# A lower bound from separate bonds, with squares for the couplings between them: 6 electrons in 5 orbitals of oxazole with its C1–H6 bond stretched to 2.30 Å

Oxazole (C₃H₃NO, SMILES c1cocn1, with its heavy atoms numbered from the left), with its C1–H6 bond stretched from 1.07 to 2.30 Å. Bond lengths in Å: C1–C2 1.36. We keep 6 electrons in 5 atom-centred combinations of RHF/6-31G orbitals, and freeze the other 30. They are 1 = p(O), 2 = sp(C1→H6), 3 = s(H6), 4 = p(C1), 5 = p(C2). Only the Coulomb integrals (pp|qq) and the larger exchange integrals (pq|pq) are kept, and the mean field of the others is included in h.

H = Σ h_pq E_pq + ½ Σ (pq|rs) (E_pq E_rs − δ_qr E_ps), where E_pq = a†_p↑ a_q↑ + a†_p↓ a_q↓. It is defined by these rounded integrals, in units of 10 millihartree, with h_pq = h_qp and (pq|rs) = (qp|rs) = (rs|pq). Any others are zero.
h11 = −218, h22 = −206, h33 = −141, h44 = −194, h55 = −188, h14 = 5, h15 = −14, h23 = −9, h45 = −16
(11|11) = 72, (11|22) = 21, (11|33) = 12, (11|44) = 24, (11|55) = 33, (22|22) = 67, (22|33) = 29, (22|44) = 54, (22|55) = 29, (33|33) = 62, (33|44) = 22, (33|55) = 16, (44|44) = 59, (44|55) = 32, (55|55) = 60
(24|24) = 5

Proved bounds are rounded outwards, the gaps between them come from the printed numbers, and a number after “at most” is rounded up. Means, estimates and other approximate numbers below are rounded one at a time, so a list of them can miss its exact total in the last digit, and one that shows as zero may just be small. The bounds and gains that are used to compare choices come from unrounded coefficients, so a proof with rounded ones can differ from them. Choices that are combined are tuned again together, so their gains do not simply add.

The aim is to bound the lowest energy E of 6 electrons from below, while solving nothing larger than two orbitals. Write E12 for E_pq with p = 1 and q = 2, n1 = E11, T12 = E12 + E21, d1 = n1 (n1 − 1)/2 for double occupation, and |X|² = X†X.

An exchange integral K = (pq|pq) contributes −½ K n_p n_q − 2K S_p·S_q + K P_pq to H, where S_p is the spin in orbital p and P_pq = (E_pq² + E_qp²)/2 moves a pair. Between fragments, count its first term as part of the Coulomb repulsion.

## Choosing the fragments

Keep together pairs of orbitals that form bonds in the Hartree–Fock state, and give each fragment the number of electrons that it has there, rounded:
A: orbital 1, with two electrons
B: orbitals 2 and 3, joined by h23 = −9, with two electrons
C: orbitals 4 and 5, joined by h45 = −16, with two electrons
Solving each bond in the mean field of the rest gives occupations near m = (2, 1, 1, 0.9, 1.1). The potential that these put on each orbital from the other fragments is (90.9, 120.25, 61.4, 121.5, 111). Measure each fragment's excess of electrons Q, and each bond's dipole D, from them:
QA = n1 − 2, QB = n2 + n3 − 2, QC = n4 + n5 − 2
DB = (n2 − n3)/2, DC = (n4 − n5)/2 + 0.1

Then, with the mean field's double counting as the constant,
H = −297.45 + HA + HB + HC + W + 5 T14 − 14 T15 − 10 S2·S4 + 5 P24
HA = −127.1 n1 + 72 d1
HB = −85.75 n2 − 79.6 n3 + 67 d2 + 62 d3 + 29 n2 n3 − 9 T23
HC = −72.5 n4 − 77 n5 + 59 d4 + 60 d5 + 32 n4 n5 − 16 T45
W = 16.5 QA QB + 28.5 QA QC + 9 QA DB − 9 QA DC + 29.625 QB QC + 14.25 QB DC + 21.25 QC DB + 16.5 DB DC

## A trial state

Each bond's lowest singlet comes from a 3 × 3 matrix. With the electrons created in the order of their orbitals, up before down, the fragments' states are close to
φA = |2⟩, with ⟨HA⟩ ≈ −182.20
φB = 22|20⟩ + 50|↑↓⟩ − 50|↓↑⟩ + 20|02⟩, with ⟨HB⟩ ≈ −143.92 and ⟨DB²⟩ ≈ 0.15
φC = 30|20⟩ + 50|↑↓⟩ − 50|↓↑⟩ + 36|02⟩, with ⟨HC⟩ ≈ −138.68 and ⟨DC²⟩ ≈ 0.30
From the unrounded means, their product Φ has an energy of about −762.23. Mixing in a little of what the couplings do to it, in amounts that are tuned numerically with the whole of H, gives
ψ = (1 − 0.11 DB DC − 0.09 E41 + 0.25 E51) Φ
and summing exactly over its determinants shows that E ≤ −768.54.

## A first bound

Each T lies between −2 and 2, so the hops between fragments contribute at least −38. Each P_pq − 2 S_p·S_q is at least −1, as its two parts act on different occupations, so the exchange contributes at least −5. W has only cross terms, and since 2xy ≥ −x² − y², it becomes a sum of squares once enough of each Q² and D² is added. What is added is subtracted from that fragment's Hamiltonian. The amounts are tuned numerically. A Q² costs nothing so long as the fragment still prefers its own number of electrons, but a D² costs its mean value, so the tuning keeps those small.

Completing squares exactly, with the last Q eliminated, confirms that
W + 33.3 QA² + 25.9 QB² + 24.7 QC² + 18.8 DB² + 13.2 DC² ≥ 0.
Subtract from each fragment's Hamiltonian all the terms that were added for it to complete squares, and also μQ, with μ = −21, which changes nothing as the Q add up to zero. Its lowest levels with each number of electrons, rounded down, are then these.

| fragment | 0 | 1 | 2 | 3 | 4 |
| --- | --- | --- | --- | --- | --- |
| A | −175.20 | −181.40 | −182.20 | none | none |
| B | −145.60 | −143.79 | −147.98 | −144.15 | −147.30 |
| C | −140.94 | −139.91 | −143.29 | −123.89 | −108.94 |

Adding the lowest of each gives E ≥ −297.45 − 38 − 5 − 182.2 − 147.98 − 143.29 = −813.92.

The lower bound is at most 45.38 below the upper bound. Evaluating each nonnegative part in ψ shows where that slack lies.

| part | slack |
| --- | --- |
| the bound on the hops | 27.03 |
| the bound on the exchange | 5.00 |
| the quadratic form | 9.50 |
| fragment A, above its lowest level | 0.08 |
| fragment B, above its lowest level | 1.26 |
| fragment C, above its lowest level | 2.51 |

## What to improve

The couplings lower the energy from Φ to ψ by only about 6.31, as they act at second order, while this bound pays for them at first order. The cure is to use squares whose large part gives zero on Φ.

For the hops, it may help to use each bond's bonding and antibonding orbitals, which are nearly full and nearly empty unless the bond is stretched. Name them after the bond, with a star for antibonding. Before normalizing, simple ones are
B = (1, 1) and B* = (1, −1) on orbitals 2 and 3, with ⟨nB*⟩ ≈ 0.29 in φB
C = (1, 1) and C* = (1, −1) on orbitals 4 and 5, with ⟨nC*⟩ ≈ 0.08 in φC
Between the normalized orbitals, the hops are
−(9/√2) T(1, C) + (19/√2) T(1, C*)

With the best coefficients, better squares would gain this much (computed, not proved).

| better squares for | gain |
| --- | --- |
| the hops as they stand | 26.42 |
| the hops in terms of bonding and antibonding orbitals | 26.46 |
| the exchange | 2.60 |
| the dipoles | 7.69 |

Combined with the exchange and the dipoles, the two ways of treating the hops would gain about 38.08 and 37.18 in all, when tuned together. Treat the hops as they stand, the exchange and the dipoles.

Besides rounding, two things can make a proof fall short: its tuning leaves safety margins, and it doesn't split a coupling between two fragments if either unrounded part would be under a fifth of it.

## Squares for the charge transfer

Let [Q > 0] and [Q < 0] project on too many and too few electrons in the fragment of orbital p. Removing an electron from p either starts from Q > 0 or ends at Q < 0, so, summing over spin,
|α a_p [Q > 0] + τ a_q|²/α + |α′ a_p† [Q < 0] − τ a_q†|²/α′ = τ T_pq + α n_p [Q > 0] + (τ²/α) n_q + α′ (2 − n_p) [Q < 0] + (τ²/α′)(2 − n_q).
The terms with α and α′ act only on ionized fragments, whose levels have room to come down. A hop's coefficient can be split into a part τ for each of its ends, to use the room in both fragments. With tuned values, and rounding up,
5 T14 + 7.58(2 − n1) [QA < 0] + 3.3(2 − n4) ≥ 0
−14 T15 + 27.4(2 − n1) [QA < 0] + 7.16(2 − n5) ≥ 0

## Squares for the exchange

The spin S_p of one orbital in a bond turns the bond's singlet into its triplet. So does the anti-Hermitian spin current S_pq − S_qp, where S_pq = ½ a_p† σ a_q with σ the Pauli matrices. A combination Y of the two annihilates the singlet if, apart from its sign, the current's coefficient is the covalent amplitude divided by the sum of the ionic ones. Rounding that gives
Y4 = S4 − 0.76(S45 − S54)

For a spin S_r in another fragment, summing over components, |α Y_p + ½ τ S_r|²/α = τ S_p·S_r + α |Y_p|² + (τ²/4α) S_r², and α can grow until an excited level of p's fragment comes down to its ground state. With tuned values, and rounding up,
−10 S2·S4 + 12|Y4|² + 2.09 S2² ≥ 0

Removing a pair from orbital p, with b_p = a_p↓ a_p↑, either starts from Q > 0 in its fragment or ends at Q < −1. With brackets for the projectors on these, and e_p = 1 − n_p + d_p for an empty orbital, the squares |α b_p [Q > 0] + τ b_q|²/α + |α′ b_p† [Q < −1] + τ b_q†|²/α′ give, after rounding up,
5 P24 + 14.4 d4 [QC > 0] + 1.74 d2 + 11.4 e4 [QC < −1] + 2.2 e2 ≥ 0

## Squares for the dispersion

Give half of each product of two dipoles to each of its bonds. The terms of W with a dipole are then Σ D V, where the fields are
VB = 9 QA + 21.25 QC + 8.25 DC
VC = −9 QA + 14.25 QB + 8.25 DB
D doesn't vanish on a bond's state φ, but the anti-Hermitian current E_pq − E_qp excites φ in nearly the same way. So R = D + y (E_pq − E_qp) nearly annihilates it, when y minimizes the length of Rφ:
RB = DB − 0.21(E23 − E32), with ⟨|RB|²⟩ ≈ 0.000 in φB
RC = DC − 0.33(E45 − E54), with ⟨|RC|²⟩ ≈ 0.003 in φC
The current drops out of the cross term of the square w |R + V/2w|² = w |R|² + D V + V²/4w, because it commutes with V. That replaces D V by −V²/4w, a polarization energy, and subtracts w |R|² from the bond's Hamiltonian. So w can grow until that brings one of the bond's other levels down to φ. Tuning all the coefficients together gives w = 25.7 for B and w = 21.5 for C. What is left of W is its terms with two Q, which we call W′.

## The improved bound

Completing squares exactly, with the last Q eliminated, confirms that
W′ − VB²/102.8 − VC²/86 + 8.9 QA² + 17.5 QB² + 23.7 QC² + 3.3 DB² + 1.4 DC² ≥ 0.
Subtract from each fragment's Hamiltonian all the terms that were added for it to complete squares, and also μQ, with μ = −11, which changes nothing as the Q add up to zero. Its lowest levels with each number of electrons, rounded down, are then these.

| fragment | 0 | 1 | 2 | 3 | 4 |
| --- | --- | --- | --- | --- | --- |
| A | −127.56 | −181.98 | −182.20 | none | none |
| B | −94.20 | −125.98 | −146.35 | −145.73 | −135.44 |
| C | −149.35 | −149.93 | −150.21 | −149.45 | −139.43 |

Adding the lowest of each gives E ≥ −297.45 − 182.2 − 146.35 − 150.21 = −776.21.

The lower bound is at most 7.67 below the upper bound. Evaluating each nonnegative part in ψ shows where that slack lies.

| part | slack |
| --- | --- |
| the squares for T14 | 1.17 |
| the squares for T15 | 1.00 |
| the squares for S2·S4 | 1.75 |
| the squares for P24 | 0.81 |
| the square with RB | 0.30 |
| the square with RC | 0.23 |
| the quadratic form | 0.77 |
| fragment A, above its lowest level | 0.02 |
| fragment B, above its lowest level | 0.31 |
| fragment C, above its lowest level | 1.30 |
| rounding of the total and of the rows above | 0.01 |

## Result

So −776.21 ≤ E ≤ −768.54 is proved for this Hamiltonian. The window is 7.67 wide (about 77 millihartree). Diagonalizing in floating point gives E ≈ −769.19, which isn't part of the proof.

# The same method for one C=C bond and one lone pair of thioketene with its C1–C2–S angle at 180°

Thioketene (C₂H₂S, SMILES C=C=S, with its heavy atoms numbered from the left), with its C1–C2–S angle set to 180°. Bond lengths in Å: C1–C2 1.29. We keep 6 electrons in 5 atom-centred combinations of RHF/6-31G orbitals, and freeze the other 24. They are 1 = sp(C1→C2), 2 = sp(C2→C1), 3 = p(C1), 4 = p(C2), 5 = p(S). Only the Coulomb integrals (pp|qq) and the larger exchange integrals (pq|pq) are kept, and the mean field of the others is included in h.

H = Σ h_pq E_pq + ½ Σ (pq|rs) (E_pq E_rs − δ_qr E_ps), where E_pq = a†_p↑ a_q↑ + a†_p↓ a_q↓. It is defined by these rounded integrals, in units of 5 millihartree, with h_pq = h_qp and (pq|rs) = (qp|rs) = (rs|pq). Any others are zero.
h11 = −486, h22 = −532, h33 = −425, h44 = −486, h55 = −346, h12 = −134, h34 = −31, h35 = 6, h45 = −26
(11|11) = 168, (11|22) = 113, (11|33) = 124, (11|44) = 84, (11|55) = 39, (22|22) = 174, (22|33) = 83, (22|44) = 131, (22|55) = 51, (33|33) = 122, (33|44) = 68, (33|55) = 35, (44|44) = 130, (44|55) = 58, (55|55) = 97
(13|13) = 15, (24|24) = 19

The aim is to bound the lowest energy E of 6 electrons from below, while solving nothing larger than two orbitals.

## Choosing the fragments

Keep together pairs of orbitals that form bonds in the Hartree–Fock state, and give each fragment the number of electrons that it has there, rounded:
A: orbitals 1 and 2, joined by h12 = −134, with two electrons
B: orbitals 3 and 4, joined by h34 = −31, with two electrons
C: orbital 5, with two electrons
Solving each bond in the mean field of the rest gives occupations near m = (1, 1, 1, 1, 2). The potential that these put on each orbital from the other fragments is (278.5, 306.5, 269.5, 321.5, 183). Measure each fragment's excess of electrons Q, and each bond's dipole D, from them:
QA = n1 + n2 − 2, QB = n3 + n4 − 2, QC = n5 − 2
DA = (n1 − n2)/2, DB = (n3 − n4)/2

Then, with the mean field's double counting as the constant,
H = −771 + HA + HB + HC + W + 6 T35 − 26 T45 − 30 S1·S3 + 15 P13 − 38 S2·S4 + 19 P24
HA = −207.5 n1 − 225.5 n2 + 168 d1 + 174 d2 + 113 n1 n2 − 134 T12
HB = −155.5 n3 − 164.5 n4 + 122 d3 + 130 d4 + 68 n3 n4 − 31 T34
HC = −163 n5 + 97 d5
W = 101.25 QA QB + 45 QA QC − 3 QA DB + 46.5 QB QC − 2 QB DA − 12 QC DA − 23 QC DB + 71 DA DB

## A trial state

Each bond's lowest singlet comes from a 3 × 3 matrix. With the electrons created in the order of their orbitals, up before down, the fragments' states are close to
φA = 43|20⟩ + 50|↑↓⟩ − 50|↓↑⟩ + 47|02⟩, with ⟨HA⟩ ≈ −560.90 and ⟨DA²⟩ ≈ 0.45
φB = 31|20⟩ + 50|↑↓⟩ − 50|↓↑⟩ + 32|02⟩, with ⟨HB⟩ ≈ −291.48 and ⟨DB²⟩ ≈ 0.28
φC = |2⟩, with ⟨HC⟩ ≈ −229.00
From the unrounded means, their product Φ has an energy of about −1852.35. Mixing in a little of what the couplings do to it, in amounts that are tuned numerically with the whole of H, gives
ψ = (1 − 0.16 DA DB − 0.1 E35 + 0.31 E45) Φ
and summing exactly over its determinants shows that E ≤ −1867.11.

## A first bound

Each T lies between −2 and 2, so the hops between fragments contribute at least −64. Each P_pq − 2 S_p·S_q is at least −1, as its two parts act on different occupations, so the exchange contributes at least −34.

Completing squares exactly, with the last Q eliminated, confirms that
W + 134 QA² + 55.3 QB² + 47.7 QC² + 33.1 DA² + 39 DB² ≥ 0.
Subtract from each fragment's Hamiltonian all the terms that were added for it to complete squares, and also μQ, with μ = −17, which changes nothing as the Q add up to zero. Its lowest levels with each number of electrons, rounded down, are then these.

| fragment | 0 | 1 | 2 | 3 | 4 |
| --- | --- | --- | --- | --- | --- |
| A | −570.00 | −510.08 | −576.23 | −511.91 | −574.00 |
| B | −255.20 | −273.38 | −305.38 | −297.06 | −303.20 |
| C | −224.80 | −227.70 | −229.00 | none | none |

Adding the lowest of each gives E ≥ −771 − 64 − 34 − 576.23 − 305.38 − 229 = −1979.61.

The lower bound is at most 112.50 below the upper bound.

| part | slack |
| --- | --- |
| the bound on the hops | 42.31 |
| the bound on the exchange | 34.00 |
| the quadratic form | 30.82 |
| fragment A, above its lowest level | 1.29 |
| fragment B, above its lowest level | 3.90 |
| fragment C, above its lowest level | 0.18 |

## What to improve

The couplings lower the energy from Φ to ψ by only about 14.76, as they act at second order, while this bound pays for them at first order.

For the hops, it may help to use each bond's bonding and antibonding orbitals, which are nearly full and nearly empty unless the bond is stretched. Before normalizing, simple ones are
A = (1, 1) and A* = (1, −1) on orbitals 1 and 2, with ⟨nA*⟩ ≈ 0.01 in φA
B = (1, 1) and B* = (1, −1) on orbitals 3 and 4, with ⟨nB*⟩ ≈ 0.10 in φB
Between the normalized orbitals, the hops are
−(20/√2) T(B, 5) + (32/√2) T(B*, 5)

With the best coefficients, better squares would gain this much (computed, not proved).

| better squares for | gain |
| --- | --- |
| the hops as they stand | 46.74 |
| the hops in terms of bonding and antibonding orbitals | 45.42 |
| the exchange | 28.63 |
| the dipoles | 24.44 |

Combined with the exchange and the dipoles, the two ways of treating the hops would gain about 98.26 and 94.08 in all, when tuned together. Treat the hops as they stand, the exchange and the dipoles.

## Squares for the charge transfer

With tuned values, and rounding up,
6 T35 + 8.2(2 − n5) [QC < 0] + 4.4(2 − n3) ≥ 0
−26 T45 + 49(2 − n5) [QC < 0] + 13.8(2 − n4) ≥ 0

## Squares for the exchange

The spin S_p of one orbital in a bond turns the bond's singlet into its triplet. So does the anti-Hermitian spin current S_pq − S_qp, where S_pq = ½ a_p† σ a_q with σ the Pauli matrices. A combination Y of the two annihilates the singlet if, apart from its sign, the current's coefficient is the covalent amplitude divided by the sum of the ionic ones. Rounding that gives
Y1 = S1 − 0.56(S12 − S21)
Y2 = S2 + 0.56(S12 − S21)

With tuned values, and rounding up,
−30 S1·S3 + 80|Y1|² + 2.82 S3² ≥ 0
−38 S2·S4 + 93.4|Y2|² + 3.87 S4² ≥ 0

Removing a pair from orbital p, with b_p = a_p↓ a_p↑, either starts from Q > 0 in its fragment or ends at Q < −1. With brackets for the projectors on these, and e_p = 1 − n_p + d_p for an empty orbital, the squares |α b_p [Q > 0] + τ b_q|²/α + |α′ b_p† [Q < −1] + τ b_q†|²/α′ give
15 P13 + 77 d1 [QA > 0] + 2.93 d3 + 67.7 e1 [QA < −1] + 3.33 e3 ≥ 0
19 P24 + 71.2 d2 [QA > 0] + 5.08 d4 + 225 e2 [QA < −1] + 1.61 e4 ≥ 0

## Squares for the dispersion

The terms of W with a dipole are then Σ D V, where the fields are
VA = −2 QB − 12 QC + 35.5 DB
VB = −3 QA − 23 QC + 35.5 DA
D doesn't vanish on a bond's state φ, but the anti-Hermitian current E_pq − E_qp excites φ in nearly the same way. So R = D + y (E_pq − E_qp) nearly annihilates it, when y minimizes the length of Rφ:
RA = DA − 0.45(E12 − E21), with ⟨|RA|²⟩ ≈ 0.002 in φA
RB = DB − 0.31(E34 − E43), with ⟨|RB|²⟩ ≈ 0.000 in φB
Tuning all the coefficients together gives w = 91.1 for A and w = 62.8 for B.

## The improved bound

Completing squares exactly, with the last Q eliminated, confirms that
W′ − VA²/364.4 − VB²/251.2 + 67.4 QA² + 47.3 QB² + 8.4 QC² + 7.7 DA² + 4.4 DB² ≥ 0.
Subtract from each fragment's Hamiltonian all the terms that were added for it to complete squares, and also μQ, with μ = 0, which changes nothing as the Q add up to zero. Its lowest levels with each number of electrons, rounded down, are then these.

| fragment | 0 | 1 | 2 | 3 | 4 |
| --- | --- | --- | --- | --- | --- |
| A | −562.30 | −457.43 | −565.12 | −563.23 | −489.80 |
| B | −230.54 | −274.00 | −316.97 | −315.81 | −313.21 |
| C | −148.00 | −228.60 | −229.00 | none | none |

Adding the lowest of each gives E ≥ −771 − 565.12 − 316.97 − 229 = −1882.09.

The lower bound is at most 14.98 below the upper bound.

| part | slack |
| --- | --- |
| the squares for T35 | 1.42 |
| the squares for T45 | 1.55 |
| the squares for S1·S3 | 1.48 |
| the squares for P13 | 0.93 |
| the squares for S2·S4 | 1.94 |
| the squares for P24 | 1.27 |
| the square with RA | 0.31 |
| the square with RB | 1.56 |
| the quadratic form | 2.48 |
| fragment A, above its lowest level | 0.99 |
| fragment B, above its lowest level | 0.98 |
| fragment C, above its lowest level | 0.06 |
| rounding of the total and of the rows above | 0.01 |

## Result

So −1882.09 ≤ E ≤ −1867.11 is proved for this Hamiltonian. The window is 14.98 wide (about 75 millihartree). Diagonalizing in floating point gives E ≈ −1869.53, which isn't part of the proof.

# The same method for 6 electrons in 5 orbitals of the molecule C=C(N)O with its H5–C1–C2–O dihedral at 55°

The molecule C₂H₅NO (SMILES C=C(N)O, with its heavy atoms numbered from the left), turned about its C1–C2 bond so that the dihedral H5–C1–C2–O is 55° (from 1°). Bond lengths in Å: C1–C2 1.33; C1–H6 1.07. We keep 6 electrons in 5 atom-centred combinations of RHF/6-31G orbitals, and freeze the other 26. They are 1 = sp(C1→H6), 2 = s(H6), 3 = sp(N), 4 = p(C1), 5 = p(C2). Only the Coulomb integrals (pp|qq) and the larger exchange integrals (pq|pq) are kept, and the mean field of the others is included in h. Off-diagonal elements of h that are smaller than 20 millihartree are dropped.

H = Σ h_pq E_pq + ½ Σ (pq|rs) (E_pq E_rs − δ_qr E_ps), where E_pq = a†_p↑ a_q↑ + a†_p↓ a_q↓. It is defined by these rounded integrals, in millihartree, with h_pq = h_qp and (pq|rs) = (qp|rs) = (rs|pq). Any others are zero.
h11 = −2336, h22 = −1828, h33 = −2008, h44 = −2113, h55 = −1832, h12 = −425, h15 = −82, h24 = −24, h34 = −21, h35 = 147, h45 = −135
(11|11) = 804, (11|22) = 498, (11|33) = 204, (11|44) = 584, (11|55) = 321, (22|22) = 817, (22|33) = 172, (22|44) = 368, (22|55) = 232, (33|33) = 727, (33|44) = 208, (33|55) = 322, (44|44) = 563, (44|55) = 327, (55|55) = 628
(14|14) = 64

The aim is to bound the lowest energy E of 6 electrons from below, while solving nothing larger than two orbitals.

## Choosing the fragments

Keep together pairs of orbitals that form bonds in the Hartree–Fock state, and give each fragment the number of electrons that it has there, rounded:
A: orbitals 1 and 2, joined by h12 = −425, with two electrons
B: orbital 3, with two electrons
C: orbitals 4 and 5, joined by h45 = −135, with two electrons
Solving each bond in the mean field of the rest gives occupations near m = (1.1, 0.9, 2, 1.2, 0.8). The potential that these put on each orbital from the other fragments is (1327.2, 971.2, 886.4, 1354.4, 1205.9). Measure each fragment's excess of electrons Q, and each bond's dipole D, from them:
QA = n1 + n2 − 2, QB = n3 − 2, QC = n4 + n5 − 2
DA = (n1 − n2)/2 − 0.1, DC = (n4 − n5)/2 − 0.2

Then, with the mean field's double counting as the constant,
H = −3348.4 + HA + HB + HC + W − 82 T15 − 24 T24 − 21 T34 + 147 T35 − 128 S1·S4 + 64 P14
HA = −1008.8 n1 − 856.8 n2 + 804 d1 + 817 d2 + 498 n1 n2 − 425 T12
HB = −1121.6 n3 + 727 d3
HC = −758.6 n4 − 626.1 n5 + 563 d4 + 628 d5 + 327 n4 n5 − 135 T45
W = 188 QA QB + 368.25 QA QC + 183.5 QA DC + 265 QB QC + 32 QB DA − 114 QB DC + 136.5 QC DA + 95 DA DC

## A trial state

Each bond's lowest singlet comes from a 3 × 3 matrix. With the electrons created in the order of their orbitals, up before down, the fragments' states are close to
φA = 49|20⟩ + 50|↑↓⟩ − 50|↓↑⟩ + 36|02⟩, with ⟨HA⟩ ≈ −2085.6 and ⟨DA²⟩ ≈ 0.41
φB = |2⟩, with ⟨HB⟩ ≈ −1516.2
φC = 46|20⟩ + 50|↑↓⟩ − 50|↓↑⟩ + 22|02⟩, with ⟨HC⟩ ≈ −1242.9 and ⟨DC²⟩ ≈ 0.30
From the unrounded means, their product Φ has an energy of about −8193.1. Mixing in a little of what the couplings do to it, in amounts that are tuned numerically with the whole of H, gives
ψ = (1 − 0.05 DA DC + 0.02 E14 + 0.04 E15 + 0.02 E24 − 0.02 E25 − 0.04 E41 + 0.12 E43 + 0.05 E51 − 0.25 E53) Φ
and summing exactly over its determinants shows that E ≤ −8268.1.

## A first bound

Each T lies between −2 and 2, so the hops between fragments contribute at least −548. Each P_pq − 2 S_p·S_q is at least −1, as its two parts act on different occupations, so the exchange contributes at least −64.

Completing squares exactly, with the last Q eliminated, confirms that
W + 510 QA² + 361 QB² + 261 QC² + 68 DA² + 94 DC² ≥ 0.
Subtract from each fragment's Hamiltonian all the terms that were added for it to complete squares, and also μQ, with μ = −28, which changes nothing as the Q add up to zero. Its lowest levels with each number of electrons, rounded down, are then these.

| fragment | 0 | 1 | 2 | 3 | 4 |
| --- | --- | --- | --- | --- | --- |
| A | −2096.7 | −1919.1 | −2114.0 | −1923.3 | −2102.9 |
| B | −1500.0 | −1510.6 | −1516.2 | none | none |
| C | −1103.8 | −1151.8 | −1273.3 | −1244.8 | −1262.2 |

Adding the lowest of each gives E ≥ −3348.4 − 548 − 64 − 2114 − 1516.2 − 1273.3 = −8863.9.

The lower bound is at most 595.8 below the upper bound.

| part | slack |
| --- | --- |
| the bound on the hops | 423.0 |
| the bound on the exchange | 64.1 |
| the quadratic form | 98.6 |
| fragment A, above its lowest level | 1.7 |
| fragment B, above its lowest level | 0.7 |
| fragment C, above its lowest level | 7.6 |
| rounding of the total and of the rows above | 0.1 |

## What to improve

The couplings lower the energy from Φ to ψ by only about 75.0, as they act at second order, while this bound pays for them at first order.

For the hops, it may help to use each bond's bonding and antibonding orbitals, which are nearly full and nearly empty unless the bond is stretched. Before normalizing, simple ones are
A = (1, 1) and A* = (1, −1) on orbitals 1 and 2, with ⟨nA*⟩ ≈ 0.02 in φA
C = (4, 3) and C* = (3, −4) on orbitals 4 and 5, with ⟨nC*⟩ ≈ 0.08 in φC
Between the normalized orbitals, the hops are
−(342/√50) T(A, C) + (256/√50) T(A, C*) − (150/√50) T(A*, C) + (400/√50) T(A*, C*) + 71.4 T(3, C) − 130.2 T(3, C*)

With the best coefficients, better squares would gain this much (computed, not proved).

| better squares for | gain |
| --- | --- |
| the hops as they stand | 350.6 |
| the hops in terms of bonding and antibonding orbitals | 391.1 |
| the exchange | 50.5 |
| the dipoles | 52.4 |

Combined with the exchange and the dipoles, the two ways of treating the hops would gain about 457.6 and 476.9 in all, when tuned together. Treat the hops in terms of bonding and antibonding orbitals, the exchange and the dipoles.

## Squares for the hops that Pauli's principle blocks

A hop τ T between two nearly full orbitals p and q can hardly act. Summing over spin, |α a_p† − τ a_q†|²/α = τ T_pq + α (2 − n_p) + (τ²/α)(2 − n_q), in which both new terms nearly vanish on Φ. Between two nearly empty orbitals, use |α a_p + τ a_q|²/α in the same way. With α tuned, and rounding up,
−(342/√50) T(A, C) + 84.4(2 − nA) + 27.8(2 − nC) ≥ 0
(400/√50) T(A*, C*) + 99.1 nA* + 32.3 nC* ≥ 0
71.4 T(3, C) + 64.7(2 − n3) + 78.9(2 − nC) ≥ 0

## Squares for the charge transfer

With tuned values, and rounding up,
(256/√50) T(A, C*) + 57.8 nA [QA > 0] + 22.7 nC* + 236(2 − nA) [QA < 0] + 5.6(2 − nC*) ≥ 0
−(64/√50) T(A*, C) + 35 nA* [QA > 0] + 2.4 nC + 24(2 − nA*) [QA < 0] + 3.5(2 − nC) ≥ 0
−(86/√50) T(A*, C) + 7.4 nC [QC > 0] + 20 nA* + 92(2 − nC) [QC < 0] + 1.7(2 − nA*) ≥ 0
−130.2 T(3, C*) + 271(2 − n3) [QB < 0] + 62.6(2 − nC*) ≥ 0

## Squares for the exchange

The spin S_p of one orbital in a bond turns the bond's singlet into its triplet. So does the anti-Hermitian spin current S_pq − S_qp, where S_pq = ½ a_p† σ a_q with σ the Pauli matrices. A combination Y of the two annihilates the singlet if, apart from its sign, the current's coefficient is the covalent amplitude divided by the sum of the ionic ones. Rounding that gives
Y1 = S1 − 0.59(S12 − S21)

With tuned values, and rounding up,
−128 S1·S4 + 217|Y1|² + 18.9 S4² ≥ 0

Removing a pair from orbital p, with b_p = a_p↓ a_p↑, either starts from Q > 0 in its fragment or ends at Q < −1. With brackets for the projectors on these, and e_p = 1 − n_p + d_p for an empty orbital, the squares |α b_p [Q > 0] + τ b_q|²/α + |α′ b_p† [Q < −1] + τ b_q†|²/α′ give
64 P14 + 157 d1 [QA > 0] + 26.1 d4 + 519 e1 [QA < −1] + 7.9 e4 ≥ 0

## Squares for the dispersion

The terms of W with a dipole are then Σ D V, where the fields are
VA = 32 QB + 136.5 QC + 47.5 DC
VC = 183.5 QA − 114 QB + 47.5 DA
D doesn't vanish on a bond's state φ, but the anti-Hermitian current E_pq − E_qp excites φ in nearly the same way. So R = D + y (E_pq − E_qp) nearly annihilates it, when y minimizes the length of Rφ:
RA = DA − 0.42(E12 − E21), with ⟨|RA|²⟩ ≈ 0.001 in φA
RC = DC − 0.32(E45 − E54), with ⟨|RC|²⟩ ≈ 0.009 in φC
Tuning all the coefficients together gives w = 251 for A and w = 204 for C.

## The improved bound

Completing squares exactly, with the last Q eliminated, confirms that
W′ − VA²/1004 − VC²/816 + 235 QA² + 90 QB² + 210 QC² + 15 DA² + 9 DC² ≥ 0.
Subtract from each fragment's Hamiltonian all the terms that were added for it to complete squares, and also μQ, with μ = 35, which changes nothing as the Q add up to zero. Its lowest levels with each number of electrons, rounded down, are then these.

| fragment | 0 | 1 | 2 | 3 | 4 |
| --- | --- | --- | --- | --- | --- |
| A | −2083.9 | −2094.8 | −2103.5 | −2097.0 | −1711.7 |
| B | −961.4 | −1512.3 | −1516.2 | none | none |
| C | −1327.3 | −1415.3 | −1422.0 | −1419.0 | −1344.7 |

Adding the lowest of each gives E ≥ −3348.4 − 2103.5 − 1516.2 − 1422 = −8390.1.

The lower bound is at most 122.0 below the upper bound.

| part | slack |
| --- | --- |
| the squares for T(A, C) | 4.7 |
| the squares for T(A, C*) | 9.9 |
| the squares for T(A*, C) | 9.2 |
| the squares for T(A*, C*) | 7.8 |
| the squares for T(3, C) | 14.7 |
| the squares for T(3, C*) | 28.1 |
| the squares for S1·S4 | 9.2 |
| the squares for P14 | 8.7 |
| the square with RA | 2.1 |
| the square with RC | 3.9 |
| the quadratic form | 8.2 |
| fragment A, above its lowest level | 4.0 |
| fragment B, above its lowest level | 0.5 |
| fragment C, above its lowest level | 10.9 |
| rounding of the total and of the rows above | 0.1 |

## Result

So −8390.1 ≤ E ≤ −8268.1 is proved for this Hamiltonian. The window is 122.0 millihartree wide. Diagonalizing in floating point gives E ≈ −8277.0, which isn't part of the proof.